Two-electron density-matrix bounds for HCNH with its H1–C–N–H2 dihedral at 90°, (7e, 6o)

The model geometry is planar Cs, with these bond lengths in Å: C–N 1.23; C–H1 1.11; N–H2 1.03. Angles: H1–C–N 125°, H2–N–C 118°. Dihedral: H1–C–N–H2 180°. From there the two halves turn rigidly about C–N, until the dihedral H1–C–N–H2 is 90°. H is the Coulomb Hamiltonian of 7 electrons in the 6 natural orbitals of a doublet CASSCF/def2-SVP solution, with 4 inner orbitals kept full. This finite model is defined by its integrals in double precision, and its lower bounds say nothing about the continuum.

Orbitals (main atomic weights):
1: σ(C–N); N 2p 41%, C 2p 25%, N 2s 15%
2: π(C–N); N 2p 65%, C 2p 32%
3: π(C–N); N 2p 56%, C 2p 32%
4: π*(C–N); C 2p 48%, N 2p 30%
5: π*(C–N); C 2p 63%, N 2p 31%
6: σ*(C–N); C 2p 30%, N 2p 25%, C 2s 23%

The determinant Φ with occupations |222100⟩ and unpaired spins up lies at −93.2662 hartree. E is H's lowest doublet eigenvalue, in millihartree (mEh) from there, and −E will be called the correlation energy. How closely does each positivity condition bound E, and what does it forbid?

Energy bounds are rounded outwards (lower ones down, upper ones up). The gaps and percentages that follow come from the printed numbers, and are rounded down where marked ≥.

⟨H⟩ is linear in the one- and two-electron density matrices (the moments), so its minimum under conditions that every state obeys is a lower bound, here certified in interval arithmetic. The minimizing moments are called the optimum. With annihilators a, occupations n = a†a and their total N, ⟨B†B⟩ ≥ 0 for any linear combination B of monomials aa (D), a†a† (Q) or a†a (G). For aaa (T1) or a†aa (T2), the three-electron terms cancel in ⟨B†B + BB†⟩ ≥ 0. With S_z = S = 1/2, the sum rules are ⟨X(N↑ − 4)⟩ = ⟨X(N↓ − 3)⟩ = ⟨XS₊⟩ = 0 for X = 1 or a†a. They fix 6 ↑↑, 12 ↑↓ and 3 ↓↓ electron pairs, and 1, 6 and 3 hole pairs. The 948 distinct moments fill blocks of these sizes.
operators | size
D, Q, ΔS_z = 0 | 36
D, Q, ΔS_z = ±1 | 15
G, ΔS_z = 0 | 72
G, ΔS_z = ±1 | 36
T1, ΔS_z = ±1/2 | 90
T1, ΔS_z = ±3/2 | 20
T2, ΔS_z = ±1/2 | 306
T2, ΔS_z = ±3/2 | 90

H couples Φ by V = 162 mEh to a function with occupations |220120⟩ that lies Δ = 805 above it, so those two alone reach about Δ/2 − √(V² + Δ²/4) = −31. Full CI (210 doublet functions) gives a state Ψ with the leading weights |222100⟩ 0.942, |220120⟩ 0.024, |211210⟩ 0.011, |121111⟩ 0.0037, |211111⟩ 0.0028, |220210⟩ 0.0020 and occupations 1.986, 1.976, 1.924, 1.018, 0.079, 0.017. Ψ proves E ≤ −80.8516 and is numerically exact, so a lower bound's gap to that is its own slack. Among cheaper upper bounds, CISD (87 functions) gives −77.0, CISDT (172 functions) gives −78.6 and CISDTQ (207 functions) gives −80.798, with excitations counted by orbital occupations.

In the ladder, Pauli caps each spin orbital at one electron. An eigenvalue is the least value of a condition's mean square over B with coefficients of norm 1, and the last column has those below −10⁻⁵ of the next two conditions, at each optimum.
conditions | E ≥ | gap | gap over −E | seconds | eigenvalues
D | −2261 | 2180.1484 | 2696% | 0.4 | Q −2.3, G −8.0
D+Pauli | −1815 | 1734.1484 | 2145% | 0.4 | Q −1.0, G −3.4
DQ | −332 | 251.1484 | 311% | 0.5 | G −0.64, T1 −0.21
DG | −87.93 | 7.0784 | 8.8% | 0.7 | Q −0.017, T1 −0.014
DQG | −84.75 | 3.8984 | 4.8% | 0.7 | T1 −0.0034, T2 −0.0045
DQG+T1 | −82.812 | 1.9604 | 2.4% | 1 | T2 −0.0016
DQG+T2 | −80.9837 | 0.1321 | 0.16% | 6.5 | –
DQG+T1+T2 | −80.9837 | 0.1321 | 0.16% | 7.1 | –

D alone lets orbital 3 [π(C–N)] hold 2.84 electrons, and Pauli closes 20% of the D gap.

The D+Pauli optimum violates Q, for example on orbitals 1 [σ(C–N)] and 3 [π(C–N)]. Take B₁ = a†₃↑a†₃↓ and B₂ = a†₁↑a†₁↓.
rounded mean of | Ψ | D+Pauli
B₁†B₁ = (1−n₃↑)(1−n₃↓) = 1 − n₃↑ − n₃↓ + n₃↑n₃↓ | 0.028 | 0.482
B₂†B₂ = (1−n₁↑)(1−n₁↓) = 1 − n₁↑ − n₁↓ + n₁↑n₁↓ | 0.002 | 0.091
B₁†B₂ = a₃↓a₃↑a†₁↑a†₁↓ = a†₁↑a†₁↓a₃↓a₃↑ | 0.002 | −1.085
In the last column the cross term's size exceeds the Cauchy–Schwarz limit √(0.482×0.091) = 0.209. For B = B₁ + B₂, ⟨B†B⟩ = 0.482 + 0.091 − 2×1.085 = −1.597, against 0.034 in Ψ. In all, Q closes 86% of the D+Pauli gap. Imposing this 2×2 block alone gives E ≥ −1784, or 2.1% of the gain from Q. All of Q on these 2 orbitals gives E ≥ −1780, or 2.4% of that gain.

The DQ optimum violates G, for example on orbitals 1 [σ(C–N)], 3 [π(C–N)], 5 [π*(C–N)] and 6 [σ*(C–N)]. Take B₁ = a†₅↓a₃↓, B₂ = a†₃↑a₅↑ and B₃ = a†₁↓a₆↓.
rounded mean of | Ψ | DQ
B₁†B₁ = n₃↓(1−n₅↓) = n₃↓ − n₃↓n₅↓ | 0.961 | 0.897
B₂†B₂ = (1−n₃↑)n₅↑ = n₅↑ − n₃↑n₅↑ | 0.039 | 0.092
B₃†B₃ = (1−n₁↓)n₆↓ = n₆↓ − n₁↓n₆↓ | 0.005 | 0.070
B₁†B₂ = a†₃↓a₅↓a†₃↑a₅↑ = a†₃↑a†₃↓a₅↓a₅↑ | −0.153 | −0.281
B₁†B₃ = a†₃↓a₅↓a†₁↓a₆↓ = −a†₁↓a†₃↓a₆↓a₅↓ | 0.023 | 0.207
B₂†B₃ = a†₅↑a₃↑a†₁↓a₆↓ = −a†₁↓a†₅↑a₆↓a₃↑ | −0.007 | 0.008
For B = B₁ + 2B₂ − 2B₃, the last column gives ⟨B†B⟩ = 0.897 + 4×0.092 + 4×0.070 − 4×0.281 − 4×0.207 − 8×0.008 = −0.471, against 0.489 in Ψ. In all, G closes 98% of the DQ gap. Imposing this 3×3 block alone gives E ≥ −324, or 3.2% of the gain from G. All of G on these 4 orbitals gives E ≥ −273.0, or 24% of that gain.

The DG optimum violates Q, for example on orbitals 2 [π(C–N)] and 4 [π*(C–N)]. For B = a†₂↑a†₄↑, B†B = (1−n₂↑)(1−n₄↑) = 1 − n₂↑ − n₄↑ + n₂↑n₄↑ has the rounded mean 0.000 in Ψ, but −0.004 in that optimum. In all, Q closes 45% of the DG gap. Imposing this inequality alone gives E ≥ −87.79, or 4.4% of the gain from Q. All of Q on these 2 orbitals gives E ≥ −87.69, or 7.5% of that gain.

The DQG optimum violates T1, for example on orbitals 1 [σ(C–N)], 2 [π(C–N)] and 6 [σ*(C–N)]. Take B₁ = a₆↑a₂↓a₂↑ and B₂ = a₆↑a₂↓a₁↑ (braces are anticommutators).
rounded mean of | Ψ | DQG
{B₁†, B₁} = n₂↑n₂↓n₆↑ + (1−n₂↑)(1−n₂↓)(1−n₆↑) = 1 − n₂↑ − n₂↓ − n₆↑ + n₂↑n₂↓ + n₂↑n₆↑ + n₂↓n₆↑ | 0.0044 | 0.0032
{B₂†, B₂} = n₁↑n₂↓n₆↑ + (1−n₁↑)(1−n₂↓)(1−n₆↑) | 0.0024 | 0.0007
{B₁†, B₂} = [n₂↓n₆↑ − (1−n₂↓)(1−n₆↑)]a†₂↑a₁↑ = −(1 − n₂↓ − n₆↑)a†₂↑a₁↑ | 0.0026 | 0.0026
In the last column the cross term's size exceeds the Cauchy–Schwarz limit √(0.0032×0.0007) = 0.0015. For B = B₁ − B₂, ⟨B†B + BB†⟩ = 0.0032 + 0.0007 − 2×0.0026 = −0.0013, against 0.0016 in Ψ. In all, T1 closes 50% of the DQG gap. Imposing this 2×2 block alone gives E ≥ −84.71, or 2.1% of the gain from T1. All of T1 on these 3 orbitals gives E ≥ −84.59, or 8.3% of that gain.

The DQG optimum violates T2, for example on orbitals 1 [σ(C–N)], 2 [π(C–N)], 4 [π*(C–N)] and 6 [σ*(C–N)]. Take B₁ = a†₄↓a₆↑a₂↑ and B₂ = a†₄↓a₆↑a₁↑.
rounded mean of | Ψ | DQG
{B₁†, B₁} = n₂↑(1−n₄↓)n₆↑ + (1−n₂↑)n₄↓(1−n₆↑) = n₄↓ − n₂↑n₄↓ + n₂↑n₆↑ − n₄↓n₆↑ | 0.0047 | 0.0030
{B₂†, B₂} = n₁↑(1−n₄↓)n₆↑ + (1−n₁↑)n₄↓(1−n₆↑) | 0.0033 | 0.0016
{B₁†, B₂} = [(1−n₄↓)n₆↑ − n₄↓(1−n₆↑)]a†₂↑a₁↑ = −(n₄↓ − n₆↑)a†₂↑a₁↑ | 0.0032 | 0.0033
In the last column the cross term's size exceeds the Cauchy–Schwarz limit √(0.0030×0.0016) = 0.0022. For B = B₁ − B₂, ⟨B†B + BB†⟩ = 0.0030 + 0.0016 − 2×0.0033 = −0.0020, against 0.0016 in Ψ. In all, T2 closes 97% of the DQG gap. Imposing this 2×2 block alone gives E ≥ −84.70, or 1.3% of the gain from T2. All of T2 on these 4 orbitals gives E ≥ −84.37, or 10% of that gain.

T2 closes 93% of the DQG+T1 gap. Its eigenvalue −0.0016 at that optimum belongs to B = 0.57 a†₅↑a₅↓a₃↑ + 0.50 n₅↓a₃↓ + 0.19 a†₃↑a₅↑a₃↓ − 0.15 n₃↑a₃↓ + 0.13 a†₃↑a₅↓a₅↑ + …

The optima's moments, here and above, are uncertified. In this selection, n with no arrow counts both spins, and S is an orbital's spin.
rounded mean of | Ψ | DQG+T1+T2 | DQG+T1 | DQG | DQ
n₁ | 1.986 | 1.986 | 1.985 | 1.984 | 1.885
n₂ | 1.976 | 1.976 | 1.973 | 1.972 | 1.866
n₃ | 1.924 | 1.924 | 1.920 | 1.918 | 1.806
n₄ | 1.018 | 1.018 | 1.020 | 1.019 | 1.098
n₅ | 0.079 | 0.079 | 0.084 | 0.089 | 0.203
n₆ | 0.017 | 0.017 | 0.018 | 0.018 | 0.141
a†₅↑a†₅↓a₃↓a₃↑ | −0.153 | −0.153 | −0.157 | −0.160 | −0.281
a†₆↑a†₆↓a₁↓a₁↑ | −0.037 | −0.038 | −0.039 | −0.045 | −0.151
a†₆↑a†₆↓a₂↓a₂↑ | −0.028 | −0.028 | −0.032 | −0.038 | −0.100
S₃·S₅ | −0.013 | −0.013 | −0.013 | −0.013 | −0.003

So −80.9837 ≤ E ≤ −80.8516. CISD provably holds at least 77.0/84.75 ≥ 90.8% of the correlation energy by DQG, and 77.0/80.9837 ≥ 95.0% by DQG+T1+T2.